Cluster expansion of a lattice gas on the stuffed honeycomb lattice: how to share the energy among clusters

The infinite stuffed honeycomb lattice consists of the integer points (x, y), of type A where x − y is divisible by 3 and B elsewhere, with metric R² = x² + xy + y². Each site has an occupation n = 0 or 1, and H = Σ V nᵢnⱼ + Σ W nᵢnⱼnₖ + Σ Y nᵢnⱼnₖnₗ − Σ μ nᵢ, counting each pair once, with couplings labelled by symmetry class. W acts on every image of the equilateral triangle (0,0), (1,0), (0,1) (2 per site). Y acts on every image of the rhombus (0,0), (1,0), (−1,1), (0,1) (2 per site).

class | R² | example | pairs per site
1 | 1 | (0,0) to (1,0), A–B | 2
1′ | 1 | (1,0) to (0,1), B–B | 1

Bound the ground-state energy per site, E₀, for (V₁, V₁′, W, Y, μ) = (10, 10, −3, 1, 43), (3, 1, 1, −1, 3) and (6, 5, 2, −2, 14).

With spatial averages θ = ⟨n⟩, P = ⟨nᵢnⱼ⟩, T = ⟨nᵢnⱼnₖ⟩ and U = ⟨nᵢnⱼnₖnₗ⟩, the energy per site is E = 2V₁P₁ + V₁′P₁′ + 2WT + 2YU − (1/3)μθ_A − (2/3)μθ_B. If a cluster's energy ε averages to E over its symmetry images, then E₀ ≥ min ε. Equal shares divide each coefficient by the number of such terms in the cluster. Optimized shares, from a linear program, move weight between terms that are congruent under the lattice's symmetries. Consistent marginals also allow differences of congruent products that are not in H, which average to zero too. Every bound is checked exactly on all states. The clusters need not be nested, and a site's letter also stands for its value.

sites | cluster | terms in θ_A, θ_B, P₁, P₁′, T, U | states up to symmetry
7 | a (1,0), b (2,0), c (0,1), d (1,1), e (2,1), f (0,2), g (1,2) | 1, 6, 6, 6, 6, 6 | 26
8 | a (1,−1), b (0,0), c (1,0), d (2,0), e (−1,1), f (0,1), g (1,1), k (0,2) | 2, 6, 8, 5, 6, 4 | 84
10 | a (1,−1), b (2,−1), c (0,0), d (1,0), e (2,0), f (−1,1), g (0,1), k (1,1), l (−1,2), m (0,2) | 4, 6, 14, 5, 10, 6 | 312
12 | a (0,−1), b (1,−1), c (−1,0), d (0,0), e (1,0), f (2,0), g (−1,1), k (0,1), l (1,1), m (2,1), o (0,2), p (1,2) | 2, 10, 12, 11, 12, 12 | 1104

The 7-site cluster can be checked by hand. The table below lists its states up to symmetry, with their sums of the terms in θ_A, θ_B, P₁, P₁′, T, U, and their energies.
For (10, 10, −3, 1, 43), equal shares for (θ_A, θ_B, P₁, P₁′, T, U) are (−43/3, −43/9, 10/3, 5/3, −1, 1/3), which gives ε₁ ≥ −169/9.
For (3, 1, 1, −1, 3), equal shares are (−1, −1/3, 1, 1/6, 1/3, −1/3), which gives ε₂ ≥ −1.
For (6, 5, 2, −2, 14), equal shares are (−14/3, −14/9, 2, 5/6, 2/3, −2/3), which gives ε₃ ≥ −14/3.

abcdefg | sums of its terms | 9ε₁ | 6ε₂ | 18ε₃
0000000 | 0, 0, 0, 0, 0, 0 | 0 | 0 | 0
0000001 | 0, 1, 0, 0, 0, 0 | −43 | −2 | −28
0000011 | 0, 2, 0, 1, 0, 0 | −71 | −3 | −41
0000110 | 0, 2, 0, 0, 0, 0 | −86 | −4 | −56
0000111 | 0, 3, 0, 2, 0, 0 | −99 | −4 | −54
0001000 | 1, 0, 0, 0, 0, 0 | −129 | −6 | −84
0001001 | 1, 1, 1, 0, 0, 0 | −142 | −2 | −76
0001011 | 1, 2, 2, 1, 1, 0 | −149 | 5 | −41
0001110 | 1, 2, 2, 0, 0, 0 | −155 | 2 | −68
0001111 | 1, 3, 3, 2, 2, 1 | −153 | 10 | −18
0010100 | 0, 2, 0, 0, 0, 0 | −86 | −4 | −56
0010101 | 0, 3, 0, 1, 0, 0 | −114 | −5 | −69
0010111 | 0, 4, 0, 3, 0, 0 | −127 | −5 | −67
0011100 | 1, 2, 2, 0, 0, 0 | −155 | 2 | −68
0011101 | 1, 3, 3, 1, 1, 0 | −162 | 9 | −33
0011111 | 1, 4, 4, 3, 3, 2 | −157 | 15 | 5
0110001 | 0, 3, 0, 0, 0, 0 | −129 | −6 | −84
0110011 | 0, 4, 0, 2, 0, 0 | −142 | −6 | −82
0110110 | 0, 4, 0, 2, 0, 0 | −142 | −6 | −82
0110111 | 0, 5, 0, 4, 0, 0 | −155 | −6 | −80
0111001 | 1, 3, 3, 0, 0, 0 | −168 | 6 | −60
0111011 | 1, 4, 4, 2, 2, 1 | −166 | 14 | −10
0111110 | 1, 4, 4, 2, 2, 0 | −169 | 16 | 2
0111111 | 1, 5, 5, 4, 4, 3 | −161 | 20 | 28
1110111 | 0, 6, 0, 6, 0, 0 | −168 | −6 | −78
1111111 | 1, 6, 6, 6, 6, 6 | −153 | 24 | 54

For (10, 10, −3, 1, 43), take vacancies only at (0,0), (2,0), (0,2), with periods (2,2), (−2,4) (12-site 2×2 cell). Its moments (θ_A, θ_B, P₁, P₁′, T, U) are (3/4, 3/4, 1/2, 1/2, 1/4, 0), so E₀ ≤ −75/4. The table gives a lowest state of each cluster under equal shares, and its lower bounds. Gaps, in brackets, are relative to the ordering energy (a uniformly random configuration’s energy minus this one’s), −117/8 + 75/4 = 33/8. An entry “same” repeats the bound to its left.

sites | lowest state | equal | optimized | marginals
7 | 0111110 | −169/9 (0.67%) | same | same
8 | 11011011 | −211/9 (114%) | −169/9 (0.67%) | −75/4
10 | 1110110111 | −1387/63 (79%) | −75/4 | same
12 | 111101101111 | −3434/165 (50%) | −169/9 (0.67%) | −75/4

So E₀ = −75/4. On 8 sites equal shares pick 11011011, which, averaged over the cluster's symmetries, gives ⟨bc⟩ = 0 but ⟨ab⟩ = 1, although these are congruent. On 8 sites optimized shares still allow 01100110 (1/3) and 11011111 (2/3), which give ⟨afg⟩ = 1/3 but ⟨abd⟩ = 2/3.

For (3, 1, 1, −1, 3), take vacancies on type A and particles on type B. Its moments are (0, 1, 0, 1, 0, 0), so E₀ ≤ −1. Gaps, in brackets, are relative to the ordering energy, 3/8 + 1 = 11/8. Consistent marginals gain nothing over optimized shares on these clusters.

sites | lowest state | equal | optimized
7 | 0001000 | −1 | same
8 | 10011001 | −4/3 (24%) | −1
10 | 1000110001 | −4/3 (24%) | −1
12 | 111001110111 | −59/55 (5.3%) | −1

So E₀ = −1. On 8 sites equal shares pick 10011001, which gives ⟨c⟩ = 0 but ⟨a⟩ = 1.

For (6, 5, 2, −2, 14), take particles on type A and vacancies on type B. Its moments are (1, 0, 0, 0, 0, 0), so E₀ ≤ −14/3. Gaps, in brackets, are relative to the ordering energy, −5/2 + 14/3 = 13/6. Consistent marginals gain nothing over optimized shares on these clusters.

sites | lowest state | equal | optimized
7 | 0001000 | −14/3 | same
8 | 10011001 | −56/9 (72%) | −14/3
10 | 1000110001 | −56/9 (72%) | −14/3
12 | 111001110111 | −262/55 (4.5%) | −14/3

So E₀ = −14/3.

The linear programs for the two largest clusters took 0.1 s on 10 sites and 0.6 s on 12 sites.